Symmetry sectors of the t–J model on the complete graph of five sites

The bonds ⟨ij⟩ are 1–2, 1–3, 1–4, 1–5, 2–3, 2–4, 2–5, 3–4, 3–5, 4–5. N electrons, at most one to a site, hop with amplitude −t and interact by Σ J(Sᵢ·Sⱼ − nᵢnⱼ/4). Enclose the lowest eigenvalue E₀, and find its symmetry, for
  (a) N = 2; t = 1; J = 2
  (b) N = 2; t = 1; J = 6
  (c) N = 2; t = −1; J = 2

(a) Label an empty site 0, and order the creation operators by site, ↑ before ↓. A symmetry relabels them, and reordering gives a sign. Take Sᶻ = 0, which every multiplet has. Split the 20 states by their signs under the site swap (1 2)(3 4), the site swap (1 3)(2 4) and ↑ ↔ ↓. In a sector, the amplitudes of a few configurations fix the rest, and each row below gives Hψ at one of them.

Sector (+ + +), on ↑000↓: one level, −3.

Sector (+ + −), on ↑↓000, ↑0↓00, ↑00↓0, ↑000↓: [[−2, −2, −2, −2], [−2, −2, −2, −2], [−2, −2, −2, −2], [−1, −1, −1, −5]]. Its characteristic polynomial is x⁴ + 11x³ + 24x² = x²(x + 3)(x + 8). The lowest root is −8.

Sector (+ − +), on ↑0↓00, ↑00↓0, ↑000↓: [[0, −2, −2], [−2, 0, −2], [−1, −1, 1]]. Each diagonal entry, less the sizes of the rest of its row, gives the start of a Gershgorin disc: −4, −4, −1. So no level is below −4.

Sector (+ − −), on ↑↓000, ↑000↓: [[−2, −2], [−1, −1]]. Gershgorin's discs start at −4, −2. So no level is below −4.

Sector (− + +), on ↑↓000, ↑00↓0, ↑000↓: [[0, −2, −2], [−2, 0, −2], [−1, −1, 1]]. Gershgorin's discs start at −4, −4, −1. So no level is below −4.

Sector (− + −), on ↑0↓00, ↑000↓: [[−2, −2], [−1, −1]]. Gershgorin's discs start at −4, −2. So no level is below −4.

Sector (− − +), on ↑↓000, ↑0↓00, ↑000↓: [[0, −2, −2], [−2, 0, −2], [−1, −1, 1]]. Gershgorin's discs start at −4, −4, −1. So no level is below −4.

Sector (− − −), on ↑00↓0, ↑000↓: [[−2, −2], [−1, −1]]. Gershgorin's discs start at −4, −2. So no level is below −4.

So E₀ = −8, in sector (+ + −). Every level of the other sectors is at least 4.00 higher. Under ↑ ↔ ↓, total spin S has the sign (−1)^(N/2 − S), and only S = 0 and 1 occur. The spin is 0.

(b) Split the 20 states by their signs under the site swap (1 2)(3 4), the site swap (1 3)(2 4) and ↑ ↔ ↓.

Sector (+ + +), on ↑000↓: one level, −3.

Sector (+ + −), on ↑↓000, ↑0↓00, ↑00↓0, ↑000↓: [[−6, −2, −2, −2], [−2, −6, −2, −2], [−2, −2, −6, −2], [−1, −1, −1, −9]]. Its polynomial is x⁴ + 27x³ + 252x² + 976x + 1344 = (x + 4)²(x + 7)(x + 12). The lowest root is −12.

Sector (+ − +), on ↑0↓00, ↑00↓0, ↑000↓: [[0, −2, −2], [−2, 0, −2], [−1, −1, 1]]. Gershgorin's discs start at −4, −4, −1. So no level is below −4.

Sector (+ − −), on ↑↓000, ↑000↓: [[−6, −2], [−1, −5]]. Gershgorin's discs start at −8, −6. So no level is below −8.

Sector (− + +), on ↑↓000, ↑00↓0, ↑000↓: [[0, −2, −2], [−2, 0, −2], [−1, −1, 1]]. Gershgorin's discs start at −4, −4, −1. So no level is below −4.

Sector (− + −), on ↑0↓00, ↑000↓: [[−6, −2], [−1, −5]]. Gershgorin's discs start at −8, −6. So no level is below −8.

Sector (− − +), on ↑↓000, ↑0↓00, ↑000↓: [[0, −2, −2], [−2, 0, −2], [−1, −1, 1]]. Gershgorin's discs start at −4, −4, −1. So no level is below −4.

Sector (− − −), on ↑00↓0, ↑000↓: [[−6, −2], [−1, −5]]. Gershgorin's discs start at −8, −6. So no level is below −8.

So E₀ = −12, in sector (+ + −). Every level of the other sectors is at least 4.00 higher. The spin is 0.

(c) Split the 20 states by their signs under the site swap (1 2)(3 4), the site swap (1 3)(2 4) and ↑ ↔ ↓.

Sector (+ + +), on ↑000↓: one level, 3.

Sector (+ + −), on ↑↓000, ↑0↓00, ↑00↓0, ↑000↓: [[−2, 2, 2, 2], [2, −2, 2, 2], [2, 2, −2, 2], [1, 1, 1, 1]]. Its polynomial is x⁴ + 5x³ − 12x² − 80x − 64 = (x − 4)(x + 1)(x + 4)². The lowest root is −4.

Sector (+ − +), on ↑0↓00, ↑00↓0, ↑000↓: [[0, 2, 2], [2, 0, 2], [1, 1, −1]]. Its polynomial is x³ + x² − 8x − 12 = (x − 3)(x + 2)². The lowest root is −2.

Sector (+ − −), on ↑↓000, ↑000↓: [[−2, 2], [1, −3]]. Its polynomial is x² + 5x + 4 = (x + 1)(x + 4). The lowest root is −4.

Sector (− + +), on ↑↓000, ↑00↓0, ↑000↓: [[0, 2, 2], [2, 0, 2], [1, 1, −1]]. Its polynomial is that of (+ − +).

Sector (− + −), on ↑0↓00, ↑000↓: [[−2, 2], [1, −3]]. Its polynomial is that of (+ − −).

Sector (− − +), on ↑↓000, ↑0↓00, ↑000↓: [[0, 2, 2], [2, 0, 2], [1, 1, −1]]. Its polynomial is that of (+ − +).

Sector (− − −), on ↑00↓0, ↑000↓: [[−2, 2], [1, −3]]. Its polynomial is that of (+ − −).

So E₀ = −4, in sectors (+ + −), (+ − −), (− + −) and (− − −). Every level of the other sectors is at least 2.00 higher. A bound from the fully symmetric sector alone would have been false.